Quantum bond vibrations in a C₂₀H₁₄ skeleton with one four-membered ring, one five-membered ring, one six-membered ring and one seven-membered ring

In a Su–Schrieffer–Heeger model without Coulomb terms, 20 π electrons in all, each of spin ½, move on 20 carbon atoms, bonded along 1–2–3–4–5–6–7–4, 1–20–19–3, 5–12–11–10–9–8–6, 9–13–14–15–16–17–18–13. The one-electron matrix h has −t on each of the 23 bonds, and each t is the coordinate of its own untruncated oscillator, with the potential (t − 1)²/κ and the quantum ω. In units of an unstrained bond's hopping, κ = 1 and ω = 0.2. Enclose the ground energy E, counted from the free oscillators' zero-point energy.

Bounds are rounded outwards (lower ones down, upper ones up), and both terms of a bond's energy are rounded so as to lower it. The tables' gaps come from the printed numbers.

At t = 1, det(x + h) = (x − 1)²(x + 1)(x² + x − 1)(x¹⁵ − 20x¹³ − x¹² + 157x¹¹ + 16x¹⁰ − 614x⁹ − 95x⁸ + 1250x⁷ + 256x⁶ − 1250x⁵ − 304x⁴ + 508x³ + 118x² − 54x − 4). The occupied Hückel levels are −2.496, −2.214, −1.986, −1.657, −1.383, −1.000, −1.000, −0.796, −0.618, −0.311, which before rounding give −26.921. A Lewis structure that doubles 1–2, 3–4, 5–12, 6–7, 8–9, 10–11, 13–18, 14–15, 16–17, 19–20, at t = 2, gives E ≤ −10·3 = −30.

At any geometry the electrons' energy is at least −tr|X|, with X = h − μ, and tr|X| ≤ tr(A + XA⁻¹X)/2 for every matrix A > 0. That is quadratic in the t's, so H lies above a set of softened harmonic oscillators. For μ = 0 and a diagonal A, each atom adds −A/2. A bond gains −ct², with c the mean of 1/A on its two atoms, and its ground energy is −c/(1 − κc) + (ω/2)(√(1 − κc) − 1).
A = 2.5, as in McClelland's bound, gives E ≥ −20·1.25 − 23(0.6667 + 0.0226) = −40.8539. Better, take A = 2.4 on the 14 atoms with two bonds and 2.8 on the six atoms with three bonds:
nine bonds of type 2–2: c = 5/12, 1 − κc = 7/12, energy −0.7143 − 0.0237
ten bonds of type 2–3: c = 65/168, 1 − κc = 103/168, energy −0.6311 − 0.0217
four bonds of type 3–3: c = 5/14, 1 − κc = 9/14, energy −0.5556 − 0.0199
So E ≥ −(14·2.4 + 6·2.8)/2 − 9·0.738 − 10·0.6528 − 4·0.5755 = −40.672.

From above, relaxing the bonds to t = 1 + κp, with p the bond order, moves the levels to −3.80, −3.50, −3.21, −2.63, −2.23, −1.68, −1.60, −1.37, −1.11, −0.61, at an elastic cost of 8.331. From the unrounded levels, that determinant gives E ≤ −35.180, and mixing in states with one phonon and one electron–hole pair gives E ≤ −35.370 (40 ms). The unrounded levels' HOMO–LUMO gap goes from 0.378 to 0.873. The tables give upper minus lower bound relative to the upper bound's gain over Hückel, here 8.449. The choice A = |X|, with μ at the Fermi level, makes the inequality exact at one geometry. At the relaxed one its diagonal is 2.10, 2.06, 2.35, 2.27, 2.24, 2.27, 1.86, 2.07, 2.34, 2.11, 2.10, 2.14, 2.48, 2.15, 2.23, 2.18, 2.23, 2.15, 2.06, 2.10. The first two rows are worked above, and the last bound is a separate certificate with a full matrix A.
A | E ≥ | gap
a number | −40.8539 | 65%
by number of bonds | −40.672 | 63%
|X| with every t ≈ 1.58 | no bound: the oscillators are unstable | undefined
|X| at the relaxed geometry | no bound: the oscillators are unstable | undefined
optimized (80 ms) | −36.165 | 9.4%

The optimized A leaves frequencies of 0.21 to 0.81 times ω. Against the determinant it loses 0.985, 11% of that in the potential's minimum and 89% in zero-point energy, while the phonon admixture gains 0.190. Uncertified:
bonds | Hückel p | relaxed t | mean t in the lower bound
1–2, 19–20 | 0.71 | 1.72 | 1.72
1–20 | 0.58 | 1.56 | 1.53
2–3, 3–19 | 0.53 | 1.54 | 1.51
3–4 | 0.52 | 1.48 | 1.50
4–5 | 0.26 | 1.15 | 1.27
4–7 | 0.68 | 1.78 | 1.63
5–6 | 0.47 | 1.48 | 1.38
5–12 | 0.72 | 1.76 | 1.72
6–7 | 0.42 | 1.37 | 1.45
6–8 | 0.62 | 1.63 | 1.61
8–9 | 0.61 | 1.63 | 1.60
9–10 | 0.54 | 1.53 | 1.52
9–13 | 0.40 | 1.35 | 1.36
10–11 | 0.71 | 1.74 | 1.71
11–12 | 0.56 | 1.52 | 1.52
13–14, 13–18 | 0.61 | 1.62 | 1.60
14–15, 17–18 | 0.68 | 1.68 | 1.67
15–16, 16–17 | 0.66 | 1.66 | 1.64

one change | range of relaxed t | E ≥, relaxed A | E ≥, optimized A | E ≤ | gap
ω = 0.03 | as above | unstable | −35.386 | −35.212 | 2.1%
ω = 0.3 | as above | unstable | −36.590 | −35.450 | 13%
ω = 0.5 | as above | unstable | −37.387 | −35.590 | 21%
ω = 1 | as above | unstable | −39.191 | −35.867 | 37%
κ = 0.1 | 1.02 to 1.07 | −27.882 | −27.878 | −27.769 | 13%
κ = 0.2 | 1.05 to 1.15 | −28.833 | −28.820 | −28.616 | 12%
κ = 0.3 | 1.07 to 1.22 | −29.777 | −29.753 | −29.462 | 11%
κ = 1.2 | 1.25 to 2.03 | unstable | −37.986 | −37.061 | 9.1%
κ = 1.5 | 1.34 to 2.34 | unstable | −40.725 | −39.678 | 8.2%